Bounding H² instead of H: seven Pauli strings on three qubits

Each site has a spin ½ with Pauli matrices X, Y, Z, and a string is a product of these. Enclose the lowest eigenvalue E₀ of
  (a) H = −2X₂ + X₁X₃ + Z₁X₃ − 2Y₁X₃ − X₁Z₃ + Y₁Z₃ − Z₁X₂Z₃
  (b) H = 4X₂ + 2X₁X₃ + Z₁X₃ + Y₁X₃ + 3X₁Z₃ + Y₁Z₃ − Z₁X₂Z₃
  (c) H = X₂ − 3X₁X₃ + Z₁X₃ − 2Y₁X₃ − 3X₁Z₃ − Y₁Z₃ + 3Z₁X₂Z₃

Bounds are rounded outwards (lower ones down, upper ones up). Percentages come from the rounded numbers as printed.

(a) A sum Σ aP of mutually anticommuting strings squares to Σ a², so it is at least −√(Σ a²). Splitting the terms into such groups,
  X₁X₃ + Z₁X₃ − 2Y₁X₃ ≥ −√(1 + 1 + 4) = −√6
  −X₁Z₃ + Y₁Z₃ − Z₁X₂Z₃ ≥ −√(1 + 1 + 1) = −√3
  −2X₂ ≥ −2
and E₀ ≥ −2 − √3 − √6 ≥ −6.1816.

In H², only commuting pairs leave cross terms:
  2(−2X₂)(X₁X₃) = −4X₁X₂X₃
  2(−2X₂)(Z₁X₃) = −4Z₁X₂X₃
  2(−2X₂)(−2Y₁X₃) = 8Y₁X₂X₃
  2(−2X₂)(−X₁Z₃) = 4X₁X₂Z₃
  2(−2X₂)(Y₁Z₃) = −4Y₁X₂Z₃
  2(−2X₂)(−Z₁X₂Z₃) = 4Z₁Z₃
  2(X₁X₃)(Y₁Z₃) = 2Z₁Y₃
  2(X₁X₃)(−Z₁X₂Z₃) = 2Y₁X₂Y₃
  2(Z₁X₃)(−X₁Z₃) = −2Y₁Y₃
  2(Z₁X₃)(Y₁Z₃) = −2X₁Y₃
  2(−2Y₁X₃)(−X₁Z₃) = −4Z₁Y₃
  2(−2Y₁X₃)(−Z₁X₂Z₃) = 4X₁X₂Y₃
So H² = 13 − 4X₁X₂X₃ − 4Z₁X₂X₃ + 8Y₁X₂X₃ + 4X₁X₂Z₃ − 4Y₁X₂Z₃ + 4Z₁Z₃ − 2Z₁Y₃ + 2Y₁X₂Y₃ − 2Y₁Y₃ − 2X₁Y₃ + 4X₁X₂Y₃.

Grouping again,
  −4X₁X₂X₃ − 4Z₁X₂X₃ + 8Y₁X₂X₃ ≤ √(16 + 16 + 64) = 4√6
  4Z₁Z₃ + 4X₁X₂Z₃ − 4Y₁X₂Z₃ ≤ √(16 + 16 + 16) = 4√3
  −2X₁Y₃ − 2Y₁Y₃ ≤ √(4 + 4) = 2√2
  −2Z₁Y₃ + 4X₁X₂Y₃ + 2Y₁X₂Y₃ ≤ √(4 + 16 + 4) = 2√6
Thus H² ≤ 13 + 2√2 + 4√3 + 6√6 and E₀ ≥ −6.12.

For an upper bound, take these blocks side by side (unnormalized, with Z = 1 on ↑):
  5|↑↑⟩ − 2i|↑↓⟩ + 2|↓↑⟩ + 5i|↓↓⟩ on sites 1 and 3, with ⟨X₁X₃⟩ = ⟨Y₁Z₃⟩ = ⟨Z₁X₃⟩ = 0, ⟨X₁Z₃⟩ = 20/29, ⟨Y₁X₃⟩ = 1, ⟨Z₁Z₃⟩ = 21/29
  |↑⟩ + |↓⟩ on site 2, with ⟨X₂⟩ = 1
A term's mean is the product of its parts' means in the blocks. This gives ⟨H⟩ = −2 − 2 − 20/29 − 21/29 = −157/29 ≤ −5.4137.

Hence −6.12 ≤ E₀ ≤ −5.4137, a gap of 13% of the trial energy's depth below the spectrum's mean (at 0). Numerically (uncertified) E₀ ≈ −5.4392, so the lower bound has 96% of the slack.

(b) Grouping the terms,
  2X₁X₃ + Z₁X₃ + Y₁X₃ ≥ −√(4 + 1 + 1) = −√6
  3X₁Z₃ + Y₁Z₃ − Z₁X₂Z₃ ≥ −√(9 + 1 + 1) = −√11
  4X₂ ≥ −4
and E₀ ≥ −4 − √6 − √11 ≥ −9.7662.

The cross terms are
  2(4X₂)(2X₁X₃) = 16X₁X₂X₃
  2(4X₂)(Z₁X₃) = 8Z₁X₂X₃
  2(4X₂)(Y₁X₃) = 8Y₁X₂X₃
  2(4X₂)(3X₁Z₃) = 24X₁X₂Z₃
  2(4X₂)(Y₁Z₃) = 8Y₁X₂Z₃
  2(4X₂)(−Z₁X₂Z₃) = −8Z₁Z₃
  2(2X₁X₃)(Y₁Z₃) = 4Z₁Y₃
  2(2X₁X₃)(−Z₁X₂Z₃) = 4Y₁X₂Y₃
  2(Z₁X₃)(3X₁Z₃) = 6Y₁Y₃
  2(Z₁X₃)(Y₁Z₃) = −2X₁Y₃
  2(Y₁X₃)(3X₁Z₃) = −6Z₁Y₃
  2(Y₁X₃)(−Z₁X₂Z₃) = −2X₁X₂Y₃
So H² = 33 + 16X₁X₂X₃ + 8Z₁X₂X₃ + 8Y₁X₂X₃ + 24X₁X₂Z₃ + 8Y₁X₂Z₃ − 8Z₁Z₃ − 2Z₁Y₃ + 4Y₁X₂Y₃ + 6Y₁Y₃ − 2X₁Y₃ − 2X₁X₂Y₃.

Grouping again,
  16X₁X₂X₃ + 8Z₁X₂X₃ + 8Y₁X₂X₃ ≤ √(256 + 64 + 64) = 8√6
  −8Z₁Z₃ + 24X₁X₂Z₃ + 8Y₁X₂Z₃ ≤ √(64 + 576 + 64) = 8√11
  −2X₁Y₃ + 4Y₁X₂Y₃ ≤ √(4 + 16) = 2√5
  −2Z₁Y₃ + 6Y₁Y₃ − 2X₁X₂Y₃ ≤ √(4 + 36 + 4) = 2√11
Thus H² ≤ 33 + 2√5 + 8√6 + 10√11 and E₀ ≥ −9.4992.

For an upper bound, take these blocks side by side:
  5|↑↑⟩ + (−3 − 3i)|↑↓⟩ − 5|↓↑⟩ + (−4 − 3i)|↓↓⟩ on sites 1 and 3, with ⟨X₁X₃⟩ = −10/93, ⟨X₁Z₃⟩ = −92/93, ⟨Y₁X₃⟩ = −20/31, ⟨Y₁Z₃⟩ = 2/31, ⟨Z₁X₃⟩ = −70/93, ⟨Z₁Z₃⟩ = 7/93
  |↑⟩ − |↓⟩ on site 2, with ⟨X₂⟩ = −1
This gives ⟨H⟩ = 4·(−1) + 2·(−10/93) − 70/93 − 20/31 + 3·(−92/93) + 2/31 − (7/93)·(−1) = −785/93 ≤ −8.4408.

Hence −9.4992 ≤ E₀ ≤ −8.4408, a gap of 13% of the trial energy's depth below the spectrum's mean (at 0). Numerically E₀ ≈ −8.4529, so the lower bound has 99% of the slack.

(c) Grouping the terms,
  −3X₁X₃ + Z₁X₃ − 2Y₁X₃ ≥ −√(9 + 1 + 4) = −√14
  −3X₁Z₃ − Y₁Z₃ + 3Z₁X₂Z₃ ≥ −√(9 + 1 + 9) = −√19
  X₂ ≥ −1
and E₀ ≥ −1 − √14 − √19 ≥ −9.1006.

The cross terms are
  2(X₂)(−3X₁X₃) = −6X₁X₂X₃
  2(X₂)(Z₁X₃) = 2Z₁X₂X₃
  2(X₂)(−2Y₁X₃) = −4Y₁X₂X₃
  2(X₂)(−3X₁Z₃) = −6X₁X₂Z₃
  2(X₂)(−Y₁Z₃) = −2Y₁X₂Z₃
  2(X₂)(3Z₁X₂Z₃) = 6Z₁Z₃
  2(−3X₁X₃)(−Y₁Z₃) = 6Z₁Y₃
  2(−3X₁X₃)(3Z₁X₂Z₃) = 18Y₁X₂Y₃
  2(Z₁X₃)(−3X₁Z₃) = −6Y₁Y₃
  2(Z₁X₃)(−Y₁Z₃) = 2X₁Y₃
  2(−2Y₁X₃)(−3X₁Z₃) = −12Z₁Y₃
  2(−2Y₁X₃)(3Z₁X₂Z₃) = −12X₁X₂Y₃
So H² = 34 − 6X₁X₂X₃ + 2Z₁X₂X₃ − 4Y₁X₂X₃ − 6X₁X₂Z₃ − 2Y₁X₂Z₃ + 6Z₁Z₃ − 6Z₁Y₃ + 18Y₁X₂Y₃ − 6Y₁Y₃ + 2X₁Y₃ − 12X₁X₂Y₃.

Grouping again,
  −6X₁X₂X₃ + 2Z₁X₂X₃ − 4Y₁X₂X₃ ≤ √(36 + 4 + 16) = 2√14
  6Z₁Z₃ − 6X₁X₂Z₃ − 2Y₁X₂Z₃ ≤ √(36 + 36 + 4) = 2√19
  2X₁Y₃ − 6Y₁Y₃ ≤ √(4 + 36) = 2√10
  −6Z₁Y₃ − 12X₁X₂Y₃ + 18Y₁X₂Y₃ ≤ √(36 + 144 + 324) = 6√14
Thus H² ≤ 34 + 2√10 + 8√14 + 2√19 and E₀ ≥ −8.8869.

For an upper bound, take these blocks side by side:
  7|↑↑⟩ + (−2 − i)|↑↓⟩ + 2|↓↑⟩ + (6 + 4i)|↓↓⟩ on sites 1 and 3, with ⟨X₁X₃⟩ = 38/55, ⟨X₁Z₃⟩ = ⟨Y₁X₃⟩ = 6/11, ⟨Y₁Z₃⟩ = 2/55, ⟨Z₁X₃⟩ = −26/55, ⟨Z₁Z₃⟩ = 46/55
  |↑⟩ − |↓⟩ on site 2, with ⟨X₂⟩ = −1
This gives ⟨H⟩ = −1 − 3·(38/55) − 26/55 − 2·(6/11) − 3·(6/11) − 2/55 + 3·(46/55)·(−1) = −97/11 ≤ −8.8181.

Hence −8.8869 ≤ E₀ ≤ −8.8181, a gap of 0.78% of the trial energy's depth below the spectrum's mean (at 0). Numerically E₀ ≈ −8.8374, so the lower bound has 72% of the slack.